Beyond T2 with three-electron density matrices: triazene (H₂NNNH), (6e, 6o)

The model geometry is planar Cs, with these bond lengths in Å: N1–N2 1.32; N2–N3 1.24; N1–H1 1.02; N1–H2 1.01; N3–H3 1.04. Angles: N3–N2–N1 120°, H1–N1–N2 122°, H2–N1–N2 117°, H3–N3–N2 112°. Dihedrals: N3–N2–N1–H1 0°, H3–N3–N2–N1 0°. H is the Coulomb Hamiltonian of 6 electrons in the 6 natural orbitals of a ¹A′ CASSCF/def2-SVP solution, with 9 inner orbitals (8 a′, 1 a″) kept full. This finite model is defined by its integrals in double precision, and its lower bounds say nothing about the continuum.

Orbitals (Cs labels; main atomic weights):
1 (a′): σ(N1–N2, N1–H2); N1 2p 27%, N1 2s 27%, N2 2p 24%
2 (a′): σ(N1–N2, N1–H2); N1 2p 55%, N2 2p 20%
3 (a″): π(N2–N3); N3 2p 57%, N2 2p 40%
4 (a″): π*(N2–N3); N2 2p 50%, N3 2p 43%
5 (a′): σ*(N1–N2, N1–H2); N1 2s 25%, H2 1s 25%, N2 2p 20%
6 (a′): σ*(N1–N2, N1–H2); N1 2p 40%, H2 1s 33%

The determinant Φ with occupations |222000⟩ lies at −164.8742 hartree. E is H's lowest singlet eigenvalue, in millihartree (mEh) from there, and −E will be called the correlation energy. How much of the gap that the two-electron conditions leave do the four three-electron conditions close, and which of them matter?

Energy bounds are rounded outwards (lower ones down, upper ones up). The gaps and percentages that follow come from the printed numbers.

⟨H⟩ is linear in the one- and two-electron density matrices (the moments), so its minimum under conditions that every state obeys is a lower bound, here certified in interval arithmetic. The minimizing moments are called the optimum. With annihilators a, occupations n = a†a and their total N, ⟨B†B⟩ ≥ 0 for any linear combination B of monomials aa (D), a†a† (Q) or a†a (G). For aaa (T1) or a†aa (T2), the three-electron terms cancel in ⟨B†B + BB†⟩ ≥ 0. The moments are spin-invariant, and obey the sum rules ⟨X(N − 6)⟩ = ⟨XS_z⟩ = 0 for X = 1 or a†a.

Full CI (95 ¹A′ functions) gives a state Ψ with the leading weights |222000⟩ 0.936, |220200⟩ 0.046, |112011⟩ 0.0068, |202002⟩ 0.0037, |022020⟩ 0.0032, |202020⟩ 0.0015. Ψ proves E ≤ −80.0738 and is numerically exact, so a lower bound's gap to that is its own slack. With two-electron moments alone:
conditions | E ≥ | gap | gap over −E | seconds
DQG | −82.64 | 2.5662 | 3.2% | 0.2
DQG+T1 | −80.484 | 0.4102 | 0.51% | 0.3
DQG+T1+T2 | −80.1201 | 0.0463 | 0.058% | 1.2

T1 and T2 each ask only that a sum of two squares be positive. With three-electron moments as further unknowns, each square can be held positive alone: ⟨B†B⟩ ≥ 0 for B of type aaa (D3) and a†a†a† (Q3), which add up to T1, and a†aa (E3) and a†a†a (F3), which add up to T2. The sum rules, now also with X = a†a†aa, tie the 20 electron triples to the 15 pairs. The unknowns grow from 204 to 1,579, and the new conditions are matrices of these sizes, by spatial symmetry.
operators | a′ | a″
D3, Q3, spin 1/2 | 36 | 34
D3, Q3, spin 3/2 | 8 | 12
E3, F3, spin 1/2 | 112 | 104
E3, F3, spin 3/2 | 44 | 46

Each line below adds some of them to DQG+T1+T2. An eigenvalue is the least value of a condition's mean square over B with coefficients of norm 1, and the last column has those below −10⁻⁵ of the conditions left out, at the optimum found. That optimum is uncertified. Its three-electron moments do not enter ⟨H⟩ and need not be unique, so one violated inequality can sometimes be mended at no cost, even where the whole condition cannot.
added | E ≥ | gap over −E | share of the DQG+T1+T2 gap closed | seconds | eigenvalues
D3 and Q3 | −80.1200 | 0.058% | 0.2% | 7.3 | E3 −0.00063, F3 −0.00075
E3 | −80.0763 | 0.0031% | 95% | 9.7 | Q3 −0.00023, F3 −0.00031
F3 | −80.0767 | 0.0036% | 94% | 9.7 | D3 −0.00021, E3 −0.00027
E3 and F3 | −80.0744 | 0.00075% | 99% | 10 | –
all four | −80.0744 | 0.00075% | 99% | 13 | –

With D3 and Q3, the optimum violates F3, for example on orbitals 1, 2 [σ(N1–N2, N1–H2)], 3 [π(N2–N3)] and 5, 6 [σ*(N1–N2, N1–H2)]. Take B₁ = a†₁↑a†₁↓a₅↓, B₂ = a†₂↑a†₂↓a₅↓ and B₃ = a†₃↑a†₆↓a₃↓.
rounded mean of | Ψ | optimum
B₁†B₁ = (1−n₁↑)(1−n₁↓)n₅↓ = n₅↓ − n₁↑n₅↓ − n₁↓n₅↓ + n₁↑n₁↓n₅↓ | 0.00339 | 0.00340
B₂†B₂ = (1−n₂↑)(1−n₂↓)n₅↓ | 0.00162 | 0.00162
B₃†B₃ = (1−n₃↑)n₃↓(1−n₆↓) | 0.00044 | 0.00046
B₁†B₂ = n₅↓a†₂↑a†₂↓a₁↓a₁↑ | 0.00226 | 0.00226
B₁†B₃ = a†₅↓a₁↓a₁↑a†₃↑a†₆↓a₃↓ = −a†₃↑a†₅↓a†₆↓a₃↓a₁↓a₁↑ | 0.00000 | 0.00028
B₂†B₃ = a†₅↓a₂↓a₂↑a†₃↑a†₆↓a₃↓ = −a†₃↑a†₅↓a†₆↓a₃↓a₂↓a₂↑ | 0.00000 | −0.00041
For B = B₁ − 2B₂ − 2B₃, the last column gives ⟨B†B⟩ = 0.00340 + 4×0.00162 + 4×0.00046 − 4×0.00226 − 4×0.00028 − 8×0.00041 = −0.00172, against 0.00259 in Ψ. T2 lets this pass, because the optimum's ⟨BB†⟩ is about 4.9, which makes up for it. Imposing this 3×3 block alone gains next to nothing.

With E3, the optimum violates F3, for example on orbitals 1, 2 [σ(N1–N2, N1–H2)], 3 [π(N2–N3)], 4 [π*(N2–N3)] and 5 [σ*(N1–N2, N1–H2)]. Take B₁ = a†₄↑a†₄↓a₁↓, B₂ = a†₃↑a†₃↓a₁↓, B₃ = a†₁↑a†₂↓a₅↓ and B₄ = a†₁↑a†₂↑a₅↑.
rounded mean of | Ψ | optimum
B₁†B₁ = n₁↓(1−n₄↑)(1−n₄↓) = n₁↓ − n₁↓n₄↑ − n₁↓n₄↓ + n₁↓n₄↑n₄↓ | 0.94459 | 0.94459
B₂†B₂ = n₁↓(1−n₃↑)(1−n₃↓) | 0.04673 | 0.04673
B₃†B₃ = (1−n₁↑)(1−n₂↓)n₅↓ | 0.00115 | 0.00115
B₄†B₄ = (1−n₁↑)(1−n₂↑)n₅↑ | 0.00031 | 0.00031
B₁†B₂ = n₁↓a†₃↑a†₃↓a₄↓a₄↑ | −0.21002 | −0.21003
B₁†B₃ = a†₁↓a₄↓a₄↑a†₁↑a†₂↓a₅↓ = −a†₁↑a†₁↓a†₂↓a₅↓a₄↓a₄↑ | 0.00023 | 0.00033
B₁†B₄ = a†₁↓a₄↓a₄↑a†₁↑a†₂↑a₅↑ = −a†₁↑a†₁↓a†₂↑a₅↑a₄↓a₄↑ | 0.00023 | 0.00033
B₂†B₃ = a†₁↓a₃↓a₃↑a†₁↑a†₂↓a₅↓ = −a†₁↑a†₁↓a†₂↓a₅↓a₃↓a₃↑ | −0.00005 | 0.00008
B₂†B₄ = a†₁↓a₃↓a₃↑a†₁↑a†₂↑a₅↑ = −a†₁↑a†₁↓a†₂↑a₅↑a₃↓a₃↑ | −0.00005 | 0.00008
B₃†B₄ = −(1−n₁↑)a†₂↑a†₅↓a₅↑a₂↓ | −0.00049 | −0.00049
For B = 2B₁ + 9B₂ − 4B₃ − 7B₄, the last column gives ⟨B†B⟩ = 4×0.94459 + 81×0.04673 + 16×0.00115 + 49×0.00031 − 36×0.21003 − 16×0.00033 − 28×0.00033 − 72×0.00008 − 126×0.00008 − 56×0.00049 = −0.02180, against 0.00870 in Ψ. T2 lets this pass, because the optimum's ⟨BB†⟩ is about 64, which makes up for it. Imposing this 4×4 block alone gains next to nothing.

With F3, the optimum violates E3, for example on orbitals 2 [σ(N1–N2, N1–H2)], 3 [π(N2–N3)], 4 [π*(N2–N3)] and 5, 6 [σ*(N1–N2, N1–H2)]. Take B₁ = a†₆↓a₃↓a₃↑, B₂ = a†₆↓a₄↓a₄↑, B₃ = a†₂↓a₆↑a₅↓ and B₄ = a†₂↑a₆↑a₅↑.
rounded mean of | Ψ | optimum
B₁†B₁ = n₃↑n₃↓(1−n₆↓) = n₃↑n₃↓ − n₃↑n₃↓n₆↓ | 0.94407 | 0.94407
B₂†B₂ = n₄↑n₄↓(1−n₆↓) | 0.04672 | 0.04672
B₃†B₃ = (1−n₂↓)n₅↓n₆↑ | 0.00115 | 0.00115
B₄†B₄ = (1−n₂↑)n₅↑n₆↑ | 0.00031 | 0.00031
B₁†B₂ = (1−n₆↓)a†₃↑a†₃↓a₄↓a₄↑ | −0.20990 | −0.20992
B₁†B₃ = a†₃↑a†₃↓a₆↓a†₂↓a₆↑a₅↓ = −a†₂↓a†₃↑a†₃↓a₆↓a₆↑a₅↓ | −0.00016 | −0.00018
B₁†B₄ = a†₃↑a†₃↓a₆↓a†₂↑a₆↑a₅↑ = −a†₂↑a†₃↑a†₃↓a₆↓a₆↑a₅↑ | −0.00016 | −0.00018
B₂†B₃ = a†₄↑a†₄↓a₆↓a†₂↓a₆↑a₅↓ = −a†₂↓a†₄↑a†₄↓a₆↓a₆↑a₅↓ | 0.00004 | −0.00007
B₂†B₄ = a†₄↑a†₄↓a₆↓a†₂↑a₆↑a₅↑ = −a†₂↑a†₄↑a†₄↓a₆↓a₆↑a₅↑ | 0.00004 | −0.00007
B₃†B₄ = −n₆↑a†₂↑a†₅↓a₅↑a₂↓ | −0.00049 | −0.00049
For B = 2B₁ + 9B₂ + 4B₃ + 7B₄, the last column gives ⟨B†B⟩ = 4×0.94407 + 81×0.04672 + 16×0.00115 + 49×0.00031 − 36×0.20992 − 16×0.00018 − 28×0.00018 − 72×0.00007 − 126×0.00007 − 56×0.00049 = −0.01215, against 0.01123 in Ψ. T2 lets this pass, because the optimum's ⟨BB†⟩ is about 64, which makes up for it. Imposing this 4×4 block alone gains next to nothing.

The optima can be compared with Ψ. In this selection, n with no arrow counts both spins, and S is an orbital's spin.
rounded mean of | Ψ | all four | DQG+T1+T2 | DQG
n₁ | 1.985 | 1.985 | 1.985 | 1.983
n₂ | 1.981 | 1.981 | 1.981 | 1.981
n₃ | 1.905 | 1.905 | 1.905 | 1.903
n₄ | 0.095 | 0.095 | 0.095 | 0.097
n₅ | 0.018 | 0.018 | 0.018 | 0.018
n₆ | 0.017 | 0.017 | 0.017 | 0.019
a†₄↑a†₄↓a₃↓a₃↑ | −0.212 | −0.212 | −0.212 | −0.213
a†₆↑a†₆↓a₂↓a₂↑ | −0.062 | −0.062 | −0.062 | −0.071
a†₅↑a†₅↓a₁↓a₁↑ | −0.058 | −0.058 | −0.058 | −0.069
S₁·S₂ | −0.005 | −0.005 | −0.005 | −0.003
S₅·S₆ | −0.005 | −0.005 | −0.005 | −0.003

So −80.0744 ≤ E ≤ −80.0738. The three-electron conditions divide the gap by about 0.0463/0.0006 = 77, for 11 times the run time.